A one-dimensional mixture of four Bose gases with contact repulsion

Spinless particles fill an infinite line, with ħ = 1, total density 1 and pair potentials λc δ(x − x′). We bound the ground-state energy per particle, E, at λ = 0.02, 0.1, 0.5 and 2.

Species | Density | Mass | c with A | c with B | c with C | c with D
A (boson) | 0.1 | 1 | 6 | 2 | 0 | 3
B (boson) | 0.5 | 5 | 2 | 4 | 2 | 2
C (boson) | 0.2 | 1.25 | 0 | 2 | 2 | 1
D (boson) | 0.2 | 2 | 3 | 2 | 1 | 4

Bounds on E and e(γ) are rounded outwards (lower ones down, upper ones up). Gaps come from the printed numbers.

A Lieb–Liniger gas of density n, inverse mass μ and coupling g has the energy density μn³e(γ)/2, with γ = g/(μn). Here e rises from γ at weak coupling to π²/3, and is enclosed from its integral equation, at the unrounded γ. The lowest state of any symmetry is bosonic, so this is a lower bound for any set of species that share μ and g. Split H into such pieces, where the μ's of those that hold a species add to at most its 1/mass, and the g's of those that hold a pair to at most its λc. The pieces' energies add to a lower bound.

λ | Piece | n | μ | g | γ | e(γ) ≥ | Energy
0.02 | ABD | 0.8 | 0.052 | 0.02 | 0.481 | 0.3541 | 0.004714
0.02 | BCD | 0.9 | 0.061 | 0.02 | 0.364 | 0.2795 | 0.006215
0.02 | AB | 0.6 | 0.039 | 0.02 | 0.855 | 0.5658 | 0.002383
0.02 | AD | 0.3 | 0.387 | 0.04 | 0.345 | 0.2663 | 0.001391
0.02 | BC | 0.7 | 0.048 | 0.02 | 0.595 | 0.4230 | 0.003482
0.02 | A | 0.1 | 0.522 | 0.04 | 0.766 | 0.5190 | 0.000135
So E ≥ 0.01832.
0.1 | ABD | 0.8 | 0.054 | 0.1 | 2.31 | 1.1546 | 0.01596
0.1 | BCD | 0.9 | 0.067 | 0.1 | 1.66 | 0.92514 | 0.02259
0.1 | AB | 0.6 | 0.034 | 0.1 | 4.90 | 1.7524 | 0.00643
0.1 | AD | 0.3 | 0.379 | 0.2 | 1.76 | 0.96343 | 0.00493
0.1 | BC | 0.7 | 0.045 | 0.1 | 3.17 | 1.3968 | 0.01078
0.1 | A | 0.1 | 0.533 | 0.2 | 3.75 | 1.5320 | 0.00041
So E ≥ 0.0611.
0.5 | ABD | 0.8 | 0.073 | 0.5 | 8.56 | 2.197 | 0.0411
0.5 | BCD | 0.9 | 0.098 | 0.5 | 5.67 | 1.872 | 0.0669
0.5 | AD | 0.3 | 0.329 | 1 | 10.1 | 2.319 | 0.0103
0.5 | BC | 0.7 | 0.0288 | 0.32 | 15.9 | 2.604 | 0.0129
0.5 | A | 0.1 | 0.598 | 1.5 | 25.1 | 2.824 | 0.0008
0.5 | B | 0.5 | 0.0002 | 0.68 | 6800 | 3.287 | 0.00004
0.5 | C | 0.2 | 0.6732 | 0.18 | 1.34 | 0.7938 | 0.0021
So E ≥ 0.134. Unused coupling: AB 0.5, BC 0.18.
2 | ABD | 0.8 | 0.05 | 2 | 50.0 | 3.042 | 0.0389
2 | BCD | 0.9 | 0.15 | 2 | 14.8 | 2.564 | 0.1402
2 | AD | 0.3 | 0.3 | 4 | 44.4 | 3.013 | 0.0122
2 | A | 0.1 | 0.65 | 6 | 92.3 | 3.151 | 0.0010
2 | C | 0.2 | 0.65 | 2 | 15.4 | 2.586 | 0.0067
So E ≥ 0.199. Unused coupling: AB 2, BB 4, BC 2.

From above, a group of species shares one Lieb–Liniger wavefunction, with μ averaged over its particles and g over its pairs. Groups that overlap are independent, and add the mean field λc n n′ for each two of their species. Separate domains divide the line; n is then the density inside one, and its energy is weighted by its share.

λ | Group | Domain (share) | n | μ | g | γ | e(γ) ≤ | Energy
0.02 | AD | 1 (1) | 0.3 | 2/3 | 17/225 | 0.378 | 0.2885 | 0.002597
0.02 | B | 1 (1) | 0.5 | 0.2 | 0.08 | 0.800 | 0.5372 | 0.006715
0.02 | C | 1 (1) | 0.2 | 0.8 | 0.04 | 0.250 | 0.2010 | 0.000643
Mean field adds 0.010800, so E ≤ 0.02076.
0.1 | A | 1 (0.24) | 5/12 | 1 | 0.6 | 1.44 | 0.8377 | 0.00727
0.1 | C | 1 (0.24) | 5/6 | 0.8 | 0.2 | 0.300 | 0.2361 | 0.01312
0.1 | B | 2 (0.76) | 25/38 | 0.2 | 0.4 | 3.04 | 1.363 | 0.02950
0.1 | D | 2 (0.76) | 5/19 | 0.5 | 0.4 | 3.04 | 1.363 | 0.00472
Mean field adds 0.02632, so E ≤ 0.0810.
0.5 | A | 1 (0.25) | 0.4 | 1 | 3 | 7.50 | 2.097 | 0.0168
0.5 | C | 1 (0.25) | 0.8 | 0.8 | 1 | 1.56 | 0.8876 | 0.0454
0.5 | BD | 2 (0.75) | 14/15 | 2/7 | 78/49 | 5.97 | 1.915 | 0.1668
So E ≤ 0.229.
2 | A | 1 (0.27) | 10/27 | 1 | 12 | 32.4 | 2.920 | 0.0200
2 | C | 1 (0.27) | 20/27 | 0.8 | 4 | 6.75 | 2.014 | 0.0884
2 | B | 2 (0.48) | 25/24 | 0.2 | 8 | 38.4 | 2.974 | 0.1613
2 | D | 3 (0.25) | 0.8 | 0.5 | 8 | 20.0 | 2.725 | 0.0872
So E ≤ 0.357.

Method | λ = 0.02 | λ = 0.1 | λ = 0.5 | λ = 2
E ≥, pieces of one species (0.03 s per λ) | 0.00879 | 0.0263 | 0.047 | 0.056
E ≥, pieces of up to two species (0.09 s) | 0.01562 | 0.0506 | 0.101 | 0.136
E ≥, pieces of up to three species (0.1 s) | 0.01832 | 0.0611 | 0.134 | 0.199
E ≥, pieces of up to four species (0.1 s) | 0.01832 | 0.0611 | 0.134 | 0.199
E ≤, all independent | 0.02080 | 0.0864 | 0.348 | 1.257
E ≤, one group | 0.02168 | 0.0903 | 0.294 | 0.545
E ≤, all apart | 0.02998 | 0.1140 | 0.313 | 0.508
E ≤, best grouping | 0.02076 | 0.0810 | 0.229 | 0.357
best gap/upper bound | 12% | 25% | 41% | 44%